Band bottom of a hexagonal array of antidots with space group P6̄m2

A particle in the infinite continuum has H = −∇²/(4π²) + V. The cell is spanned by two unit vectors 120° apart and a perpendicular one of length 0.8. With centres in fractional coordinates, V = 1 in a ball of radius 0.19 centred at (0, 0, 0); V = 2 in a ball of radius 0.14 centred at (1/3, 2/3, 0); and V = 0 elsewhere. Bound its least energy E₀.

Bounds are rounded outwards (lower ones down, upper ones up), and each term in a sum's upper bound is rounded up. Percentage widths come from the printed numbers.

The balls fill f = (4π/3)×0.19³/(0.8×√3/2) ≈ 0.0414695 and (4π/3)×0.14³/(0.8×√3/2) ≈ 0.0165902 of the cell. So ⟨V⟩ ≈ 0.0746499, its variance is σ² ≈ 0.10226, and 0 ≤ E₀ ≤ 0.0747. Wave vectors are listed in the reciprocal basis, so exp(2πi G·r) is periodic for integers G = (h, j, l), and |G|² = (4/3)[h² + hj + j² + 1.171875l²]. The ground state is periodic, and every wave but the constant has kinetic energy t = |G|² ≥ 4/3. Temple's bound is ⟨V⟩ − σ²/(4/3 − ⟨V⟩) ≥ −0.0066, no better than min V. Capping all those t at 4/3 lowers H to 4/3 + V minus 4/3 times the projector on the constant. So E is a lower bound if 4/3 + V − E is positive, with harmonic mean at least 4/3. At E = 0.0375 that mean is 1/(0.0414695/(4/3 + 0.9625) + 0.0165902/(4/3 + 1.9625) + 0.9419403/(4/3 − 0.0375)) ≈ 1.33334.

The Fourier coefficients are V(G) = Σ V f F S, where F = 3(sin x − x cos x)/x³ at x = 2π|G| × radius, and S is the mean of exp(−2πi G·r) over the centres. Let w sum |V(G)|² over a set of equivalent G, so that by Parseval the w total σ². Off the constant, H ≥ t, so by the Schur complement any E below 4/3 with Σ w/(t − E) ≤ ⟨V⟩ − E is a lower bound. Try E = 0.0484, with F and w calculated from unrounded values:

G | count | t | x | F | S | w | w/(t − 0.0484) ≤
(1, 0, 0) | 6 | 4/3 | 1.38, 1.02 | 0.822, 0.901 | 1, −0.5 − 0.866i | 0.006222 | 0.00485
(0, 0, 1) | 2 | 1.5625 | 1.49, 1.10 | 0.794, 0.884 | 1, 1 | 0.007757 | 0.00513
(1, 0, 1) | 12 | 139/48 | 2.03, 1.50 | 0.644, 0.793 | 1, −0.5 − 0.866i | 0.008431 | 0.00297
(1, 1, 0) | 6 | 4 | 2.39, 1.76 | 0.535, 0.723 | 1, 1 | 0.01278 | 0.00324
(2, 0, 0) | 6 | 16/3 | 2.76, 2.03 | 0.420, 0.644 | 1, −0.5 + 0.866i | 0.00232 | 0.00044
(1, 1, 1) | 12 | 5.5625 | 2.82, 2.07 | 0.402, 0.631 | 1, 1 | 0.01695 | 0.00308
(0, 0, 2) | 2 | 6.25 | 2.98, 2.20 | 0.350, 0.593 | 1, 1 | 0.00234 | 0.00038
(2, 0, 1) | 12 | 331/48 | 3.13, 2.31 | 0.306, 0.559 | 1, −0.5 + 0.866i | 0.00323 | 0.00048

The remaining 0.0422, or 41% of σ², has t ≥ 91/12 and adds at most 0.00561. The total, 0.02618, is under ⟨V⟩ − E ≥ 0.02624, so E₀ ≥ 0.0484, which beats 0.0375.

Now keep all waves below t = Λ, and write [g] for a function's matrix in them. Schur's bound subtracts ([V²] − [V]²)/(Λ − E) from [V]. Capping the kinetic energy at Λ replaces [V] by [1/(Λ + V − E)]⁻¹ − Λ + E, since a positive g is at least [1/g]⁻¹. Either way, E is a lower bound if t plus that matrix has no eigenvalue below E.

waves | Λ | Ritz (upper) | Schur | capped | width/(⟨V⟩ − E₀) | time
1 | 4/3 | 0.075 | −0.002 | 0.037 | 222% | 3 ms
21 | 4 | 0.064 | 0.048 | 0.052 | 70% | 4 ms
47 | 6.90 | 0.0590 | 0.0546 | 0.0551 | 23% | 8 ms
149 | 14.1 | 0.0579 | 0.0565 | 0.0566 | 7.6% | 55 ms
393 | 26.9 | 0.05762 | 0.05707 | 0.05710 | 3.0% | 0.6 s
977 | 148/3 | 0.05751 | 0.05729 | 0.05730 | 1.2% | 8.1 s

So 0.05730 ≤ E₀ ≤ 0.05751. The table's percentages take ⟨V⟩ − E₀ as 0.0171399. From 149 waves on, the width falls about as Λ^−1.5. The Ritz state has kinetic energy 0.013, and 2.6% and 0.91% of its weight in the two sets of balls, which fill 4.1% and 1.7%.

Second-order perturbation theory has Σw/t ≈ 0.00467 + 0.00496 + 0.00291 + 0.00320 + 0.00044 + 0.00305 + 0.00037 + 0.00047, plus at most 0.00557. Its energy, in [0.0490, 0.0546], is provably too low.

At other strengths:

V scaled by | ⟨V⟩ | capped, one wave | E₀ from 393 waves
−1 | −0.0746 | −0.7318 | [−0.1064, −0.1049]
0.25 | 0.0187 | 0.0148 | [0.01733, 0.01739]
1 | 0.0746 | 0.0375 | [0.05710, 0.05762]
4 | 0.2986 | 0.0610 | [0.1333, 0.1372]